Lower bounds from spin-reflection positivity for a C₁₂H₁₂ hydrocarbon with one square in the Hubbard model

The molecule is C₁₂H₁₂, with the SMILES C=CC=CC1=CC(C(=C)C=C)=C1. Its 12 carbons, numbered in that order, have one π orbital each, and the 12 bonds are 1–2–…–9, 10–11, 5–12, 7–12 and 8–10. The Hamiltonian is H = −Σ tᵢⱼhᵢⱼ + U Σ nᵢ↑nᵢ↓, where hᵢⱼ = Σσ (c†ᵢσ cⱼσ + h.c.) hops along a bond. The hopping tᵢⱼ is 1.1 on 1–2, 3–4, 8–9 and 10–11, 0.9 on 2–3, 4–5, 7–8 and 8–10, and 1 on the other bonds, with U = 8.

E(M) is the lowest energy of this finite lattice model with 12 π electrons and Sᶻ = M, that is, with total spin at least M. We certify these energies and the spin gap.

Bounds are rounded outwards (lower ones down, upper ones up), unless marked ≈. Differences and percentages come from the printed numbers, and errors marked < are rounded up.

Atoms 1, 3, 5, 7, 9 and 10 form one sublattice, against six in the other, and we start from half the difference, M = 0. Exchange particles and holes for the down spins, with a sign on one sublattice. A state becomes a 924×924 matrix W, indexed by the occupations a of six up electrons and b of six down holes. H acts as L(W) = TW + WT + D∘W, where T is the spinless hopping, ∘ multiplies entries, and D(a, b) = 48 − 8a·b. The cross term is minus a Gram matrix.

Replacing a Hermitian W by |W| can't raise that term and changes no other, so some lowest state has W₀ ⪰ 0 (Lieb). If W ≻ 0 and L(W) ⪰ eW, then E(0) tr(W₀W) = tr(W₀L(W)) ≥ e tr(W₀W). This matrix form of Barta's bound needs only 924×924 factorizations for 853,776 amplitudes. The Hückel levels are ±2.298, ±1.770, ±1.521, ±0.927, ±0.703 and 0 (twice). W = 1 has L(W) = 2T, so the lowest six give e ≈ 2×(−7.219) = −14.438. The best determinant found gives −2.9516 and a converged Lanczos vector −4.0929. Errors below are measured from the latter, as shares of the correlation energy between the two, 1.1413.

The matrix exp(−βT) is a projected spin-density-wave state, and multiplying its entries by exp(−gD), a Gutzwiller factor, keeps it positive. With tr W² = 1 and δ = 10⁻⁷ added to the diagonal, the largest e and the Rayleigh quotient bracket E(0) (a dash is below −100):

β | g = 0 | g = 0.05 | g = 0.1 | g = 0.2 | g = 0.3
0.1 | [−9.5, −2.0] | [−11.0, −1.5] | [−12.0, −1.0] | [−13.3, −0.5] | [−14.0, −0.2]
0.2 | [−5.8, −3.0] | [−8.1, −2.5] | [−9.9, −1.9] | [−12.3, −0.9] | [−13.4, −0.4]
0.3 | [−13.9, −3.11] | [−5.8, −3.12] | [−8.1, −2.5] | [−11.3, −1.3] | [−13.0, −0.6]
0.5 | [−55, −1.5] | [−12.8, −3.23] | [−5.4, −3.32] | [−9.6, −2.0] | [−12.1, −1.0]
1 | [–, 3.4] | [−41, −1.2] | [−11.4, −3.33] | [−7.7, −3.0] | [−10.8, −1.7]
2 | [–, 7.1] | [−63, 1.0] | [−22, −2.4] | [−9.8, −3.44] | [−10.5, −2.0]

The best lower bound here, at β = 0.5 and g = 0.1, errs by 115%, and the best upper bound, at β = 2 and g = 0.2, by 57%. Lanczos vectors grown from W = 1 needn't be positive, so δ is tuned for their lower bounds.

steps | least eigenvalue of W | δ | E(0) ≥ | error | E(0) ≤ | error
4 | −0.002 | 0.03 | −6.20 | 185% | −3.244 | 74%
8 | −0.01 | 0.03 | −8.20 | 360% | −3.750 | 30%
12 | −0.01 | 0.1 | −10.07 | 524% | −3.973 | 11%
16 | −0.009 | 0.1 | −10.83 | 590% | −4.072 | 1.8%
24 | −0.002 | 0.03 | −11.14 | 617% | −4.0924 | 0.044%
32 | −2×10⁻⁴ | 0.001 | −9.55 | 478% | −4.0929 | <0.009%

After 132 Lanczos steps, W's eigenvalues begin 0.351, 0.351, 0.220, 0.220 and 0.219, and eight of the 924 are below 10⁻⁷. With δ = 10⁻¹⁰ it proves −4.0932 ≤ E(0) ≤ −4.0929, in 16 s. Other sectors go the same way.

M | size of W | free electrons | E(M) ≥ | E(M) ≤ | E(M) − E(M − 1)
0 | 924 | −14.438 | −4.0932 | −4.0929 | –
1 | 792 | −14.438 | −3.8248 | −3.8247 | [0.2681, 0.2685]
2 | 495 | −13.032 | −3.3958 | −3.3957 | [0.4289, 0.4291]
3 | 220 | −11.178 | −2.8595 | −2.8594 | [0.5362, 0.5364]
4 | 66 | −8.136 | −2.0617 | −2.0616 | [0.7977, 0.7979]
5 | 12 | −4.596 | −1.1530 | −1.1529 | [0.9086, 0.9088]
6 | 1 | 0.000 | 0.0000 | 0.0000 | [1.1529, 1.1530]

So the ground state is a singlet, and the lowest state of higher spin is 0.2681 to 0.2685 above it, against 0.000 for free electrons.